The order of the low levels of LiHe³⁺ at R = 1 bohr

Two electrons move in the continuum around fixed nuclei: Li and He are a distance R apart, where R = 1. In atomic units Ĥ = h₁ + h₂ + 1/r₁₂, with h = −∇²/2 − 3/r_Li − 2/r_He. Energies omit the nuclear repulsion, 6/1 = 6. The point group is C∞v, of whose rotations about the z axis only multiples of 45° are used to sort the states. Levels are numbered 1¹Σ⁺, 2¹Σ⁺, … in each sector. How much of their order can be proved?

Bounds are rounded outwards (lower ones down, upper ones up). Gaps come from the printed numbers.

The states of h below −0.6 are counted by the eigenvalues above 1 of its Birman–Schwinger kernel. Expanding that in 1300 Sturmians, with a bound on the rest, shows that eigenvalue number 31 is at most 0.946, so there are only 30: 10×σ + 6×π + 3×δ + φ. Gaussian orbitals |i⟩ approximate those, and 6×σ + 4×π + δ more allow for correlation. Bounds on their residuals prove h ≥ Σ eᵢ|i⟩⟨i| − 0.6(1 − P), where P projects on all 46. These are the main ones used below, with their radius about the centre of charge, their mean inverse distance from each kind of centre (which shows where they sit) and their e:

orbital | √⟨r²⟩ | ⟨1/r_Li⟩ | ⟨1/r_He⟩ | e
1σ | 0.647 | 2.83 | 1.24 | −6.653
2σ | 0.946 | 1.34 | 2.09 | −4.098
1π | 1.35 | 0.94 | 0.84 | −2.567
3σ | 1.84 | 0.85 | 0.61 | −2.177
4σ | 2.4 | 0.56 | 0.68 | −1.566
5σ | 2.0 | 0.67 | 0.69 | −1.528
2π | 2.2 | 0.57 | 0.58 | −1.425
1δ | 2.4 | 0.50 | 0.49 | −1.307
3π | 3.1 | 0.46 | 0.43 | −1.221
6σ | 3.7 | 0.42 | 0.34 | −1.081

Without repulsion a configuration has its bare energy, the sum of its e. A state with an electron outside P is only known to lie above −6.653 − 0.6 = −7.253, a ceiling on every bound from these orbitals. Bazley's projection restores part of the repulsion: by Cauchy–Schwarz, 1/r₁₂ is at least the operator that is (Q r₁₂ Q)⁻¹ on a set Q of configurations and 0 elsewhere, so that replacement lowers every level. Here Q holds all 2116 products, and the true Ĥ in the same space gives upper bounds (21 s). Each gap is relative to the level's distance below the one-electron ion at −6.651.

level | leading configuration (uncertified) | its bare energy | lower | upper | gap
1¹Σ⁺ | (1σ)² 96% | −6.653 − 6.653 = −13.306 | −11.750 | −11.669 | 1.6%
1³Σ⁺ | 1σ 2σ 99% | −6.653 − 4.098 = −10.751 | −9.874 | −9.861 | 0.40%
2¹Σ⁺ | 1σ 2σ 94% | −6.653 − 4.098 = −10.751 | −9.497 | −9.419 | 2.8%
1³Π | 1σ 1π 97% | −6.653 − 2.567 = −9.220 | −8.448 | −8.438 | 0.56%
1¹Π | 1σ 1π 93% | −6.653 − 2.567 = −9.220 | −8.355 | −8.331 | 1.4%
2³Σ⁺ | 1σ 3σ 96% | −6.653 − 2.177 = −8.830 | −8.209 | −8.201 | 0.52%
3¹Σ⁺ | 1σ 3σ 91% | −6.653 − 2.177 = −8.830 | −8.134 | −8.114 | 1.4%
3³Σ⁺ | 1σ 4σ 92% | −6.653 − 1.566 = −8.219 | −7.761 | −7.749 | 1.1%
4¹Σ⁺ | 1σ 4σ 88% | −6.653 − 1.566 = −8.219 | −7.723 | −7.697 | 2.5%
4³Σ⁺ | 1σ 5σ 88% | −6.653 − 1.528 = −8.181 | −7.624 | −7.613 | 1.1%
5¹Σ⁺ | 1σ 5σ 87% | −6.653 − 1.528 = −8.181 | −7.616 | −7.601 | 1.6%
2³Π | 1σ 2π 91% | −6.653 − 1.425 = −8.078 | −7.579 | −7.565 | 1.5%
2¹Π | 1σ 2π 89% | −6.653 − 1.425 = −8.078 | −7.572 | −7.556 | 1.8%
1³Δ | 1σ 1δ 92% | −6.653 − 1.307 = −7.960 | −7.512 | −7.498 | 1.7%
1¹Δ | 1σ 1δ 91% | −6.653 − 1.307 = −7.960 | −7.510 | −7.496 | 1.7%
3³Π | 1σ 3π 89% | −6.653 − 1.221 = −7.874 | −7.479 | −7.471 | 0.98%
3¹Π | 1σ 3π 82% | −6.653 − 1.221 = −7.874 | −7.456 | −7.442 | 1.8%
5³Σ⁺ | 1σ 6σ 89% | −6.653 − 1.081 = −7.734 | −7.398 | −7.390 | 1.1%

The same calculation puts every other level at −7.377 or above, so exactly 5·1 + 4·2 + 5·3 + 4·6 = 52 states lie lower, counting each level's spin and spatial degeneracy. The proved order is 1¹Σ⁺ < 1³Σ⁺ < 2¹Σ⁺ < 1³Π < 1¹Π < 2³Σ⁺ < 3¹Σ⁺ < 3³Σ⁺ < 4¹Σ⁺ < {4³Σ⁺, 5¹Σ⁺} < {2³Π, 2¹Π} < {1³Δ, 1¹Δ} < 3³Π < 3¹Π < 5³Σ⁺, with overlapping enclosures in braces.

Separate Temple–Lehmann bounds with correlated Gaussians, listed only where they beat Bazley's and at least halve the gap, narrow 1¹Σ⁺ to [−11.6743813, −11.6743707], 1³Σ⁺ to [−9.8628740, −9.8628384], 2¹Σ⁺ to [−9.42666, −9.42645], 1³Π to [−8.439920, −8.439611], 1¹Π to [−8.333605, −8.333313] and 2³Σ⁺ to [−8.2056, −8.2026].

Where one configuration makes up at least half of both a triplet and a singlet of the same symmetry, the best of these enclosures test Hund's rule. The means are those of the pure configuration in each spin:

configuration | levels | ⟨r₁₂⟩ | ⟨1/r₁₂⟩ | singlet − triplet | lower level
1σ 2σ | 1³Σ⁺, 2¹Σ⁺ | 1.26, 0.994 | 0.908, 1.41 | [0.4361784, 0.4364240] | triplet
1σ 1π | 1³Π, 1¹Π | 1.44, 1.31 | 0.823, 0.995 | [0.106006, 0.106607] | triplet
1σ 3σ | 2³Σ⁺, 3¹Σ⁺ | 1.77, 1.73 | 0.664, 0.803 | [0.0686, 0.0916] | triplet
1σ 4σ | 3³Σ⁺, 4¹Σ⁺ | 2.42, 2.41 | 0.495, 0.551 | [0.026, 0.064] | triplet
1σ 5σ | 4³Σ⁺, 5¹Σ⁺ | 1.96, 1.94 | 0.620, 0.670 | [−0.003, 0.023] | undecided
1σ 2π | 2³Π, 2¹Π | 2.15, 2.14 | 0.556, 0.578 | [−0.007, 0.023] | undecided
1σ 1δ | 1³Δ, 1¹Δ | 2.34, 2.34 | 0.499, 0.506 | [−0.012, 0.016] | undecided
1σ 3π | 3³Π, 3¹Π | 2.92, 2.90 | 0.430, 0.471 | [0.015, 0.037] | triplet